Pairing of 34 active protons in the orbits above ²⁰⁸Pb: quasi-spin bounds

Above a frozen core, the model keeps six levels (h9/2, f7/2, i13/2, f5/2, p3/2, p1/2) at ε = 0, 0.9, 1.6, 2.8, 3.1, 3.6 MeV, with room for 5, 4, 7, 3, 2, 1 time-reversed pairs. Of the 34 protons, one in f7/2 and one in i13/2 stay unpaired (seniority 2), and their fixed energy 2.5 is left out. With p_j pairs in level j, and S₊ = Σ S_j₊ creating a pair in any state,
H = 1.8 p₂ + 3.2 p₃ + 5.6 p₄ + 6.2 p₅ + 7.2 p₆ − G S₊S₋, G = 0.1 MeV.
Bound the lowest energy E in this sector.

Bounds are rounded outwards (lower ones down, upper ones up), and the terms that go into them to the safe side. Gaps come from the printed numbers, unless stated otherwise.

Blocking leaves Ω = 5, 3, 6, 3, 2, 1 places for 16 pairs. The levels are quasi-spins 5/2, 3/2, 3, 3/2, 1, 1/2, with S_j₊S_j₋ = p_j(Ω_j − p_j + 1). The Fermi sea p = (5, 3, 6, 2, 0, 0) gives E ≤ 35.8 − 0.1·(5·1 + 3·1 + 6·1 + 2·2) = 34. The total quasi-spin is ≤ 10, so its Casimir gives S₊S₋ ≤ 16·5 = 80 and E ≥ 35.8 − 0.1·80 = 27.8. The state φ that attains 80 fills each level to 4/5, and has energy (4/5)·61 − 8 ≤ 40.800.

Schur complement. The state φ draws 16 of 20 places without replacement, so its energy variance is (16·4/19)·[293.96/20 − (61/20)²] ≤ 18.1744. Orthogonal to φ the quasi-spin is ≤ 9, so S₊S₋ ≤ 15·4 and H ≥ 35.8 − 0.1·60 = 29.8. The lower root of (40.8 − E)(29.8 − E) = 18.1744 gives E ≥ 28.341.

Pair vibrations (RPA). Close the lowest three levels, with 14 pairs and energy 24.6. Let b = S_j₋/√Ω_j above and S_j₊/√Ω_j below. Then b†b is at most the number of excitations and [b, b†] ≤ 1, so Bogoliubov's sum of squares for true bosons, if stable, still bounds H from below. Give the bosons the coupling 0.084, and bound the other 0.016 of G by the Casimir. The modes solve
5/z + 3/(z − 1.8) + 6/(z − 3.2) + 3/(5.6 − z) + 2/(6.2 − z) + 1/(7.2 − z) = 1/0.084.
At z = 4.9247 the left side is at most 1.0153 + 0.9601 + 3.4789 + 4.4425 + 1.5683 + 0.4396 < 1/0.084, so this chemical potential is stable, and the roots below that are ≤ 0.3337, 2.0298 and 4.2026. Their shifts from the closed levels give the zero-point energy, and the two extra pairs count at the chemical potential, so E ≥ 24.6 + 2·4.9247 − (0.3337 − 0) − (2.0298 − 1.8) − (4.2026 − 3.2) − 0.016·80 ≥ 31.603.

Two-level pieces. Write H as a sum of five pieces, each with one step of the spectrum and a share of G, so that E is at least the sum of their minima. With q pairs above level k, a piece is tridiagonal in q, for two quasi-spins that Perron–Frobenius makes maximal.
k | piece | quasi-spins | q | lowest ≥
1 | 1.8 q − 0.001 S₊S₋ | 5/2, 15/2 | 11 to 15 | 19.7398
2 | 1.4 q − 0.001 S₊S₋ | 4, 6 | 8 to 12 | 11.1517
3 | 2.4 q − 0.078 S₊S₋ | 7, 3 | 2 to 6 | 2.2150
4 | 0.6 q − 0.019 S₊S₋ | 17/2, 3/2 | 0 to 3 | −0.7176
5 | 1 q − 0.001 S₊S₋ | 19/2, 1/2 | 0 to 1 | −0.0641
Piece 1 has diagonal (19.74, 21.544, 23.352, 25.164, 26.98) and off-diagonal −0.001·(√240, √312, √252, √120). Shifted by −19.7398, its pivots are 0.000200, 0.604, 3.61, 5.42, 7.2 > 0.
Piece 4 has diagonal (−0.608, −0.312, 0.06, 0.508) and off-diagonal −0.019·(√96, √180, √168). Shifted by 0.7176, its pivots are 0.110, 0.0894, 0.0507, 0.030 > 0.
Piece 5 has diagonal (−0.064, 0.924) and off-diagonal −0.001·(8). Shifted by 0.0641, its pivots are 0.000100, 0.35 > 0.
Summing all five, E ≥ 32.324.

Barta. No off-diagonal element of H is positive, so E is at least the least local energy Hψ/ψ of any ψ > 0. With the amplitude Π x_j^p_j on each placement of the 16 pairs, Hψ/ψ = Σ 2ε_j p_j − G[16 + (Σ p_j/x_j)(Σ (Ω_j − p_j) x_j)]. For x = 1, 0.746, 0.546, 0.185, 0.0948, 0.0763, the five lowest of the 97 fillings p and the highest are
(5, 3, 6, 0, 2, 0): 37 − 0.1·(16 + 41.1076·0.6313) ≥ 32.804
(5, 3, 6, 2, 0, 0): 35.8 − 0.1·(16 + 30.8213·0.4509) ≥ 32.810
(5, 3, 2, 3, 2, 1): 48.2 − 0.1·(16 + 63.1039·2.184) ≥ 32.818
(4, 0, 6, 3, 2, 1): 55.6 − 0.1·(16 + 65.4085·3.238) ≥ 32.820
(5, 0, 5, 3, 2, 1): 52.4 − 0.1·(16 + 64.577·2.784) ≥ 32.821
(3, 3, 6, 3, 0, 1): 48.6 − 0.1·(16 + 47.33284·2.1896) ≥ 36.636
So E ≥ 32.804.

The projected BCS state (S₁₊ + 0.71 S₂₊ + 0.48 S₃₊ + 0.11 S₄₊ + 0.056 S₅₊ + 0.03 S₆₊)¹⁶|blocked⟩/16! has a squared norm of about 1.78×10⁻⁸, the t¹⁶ coefficient of (1 + t)⁵ (1 + 0.5041 t)³ (1 + 0.2304 t)⁶ (1 + 0.0121 t)³ (1 + 0.003136 t)² (1 + 0.0009 t). It has ⟨p⟩ ≈ 4.97, 2.96, 5.83, 1.74, 0.434, 0.0684 and, from unrounded values, Σ 2ε_j⟨p_j⟩ ≤ 36.92123 and ⟨S₊S₋⟩ ≥ 36.27108, so E ≤ 36.92123 − 0.1·36.27108 ≤ 33.2942. Barta's least and greatest local energies Hψ/ψ for a converged ψ > 0 (97 components, 20 ms) give 33.2764 ≤ E ≤ 33.2765, with ⟨p⟩ ≈ 4.97, 2.96, 5.83, 1.73, 0.433, 0.0677. That upper bound is a gain of 0.7235 MeV on the sea, of which this projected state misses 2.4%.

The column G = 0.1 gives the gap from each lower bound above to 33.2765, as a share of that gain. The other two use their own gains, and retuned, unrounded bounds.
method | G = 0.025 | G = 0.1 | G = 0.4 | time
Casimir | 5423% | 757% | 76% | <1 ms
Schur | 8328% | 682% | 37% | <1 ms
bosons | 219% | 231% | 37% | 0.2 s
two-level pieces | 617% | 132% | 9.9% | 0.2 s
Barta | 236% | 65% | 3.0% | 60 ms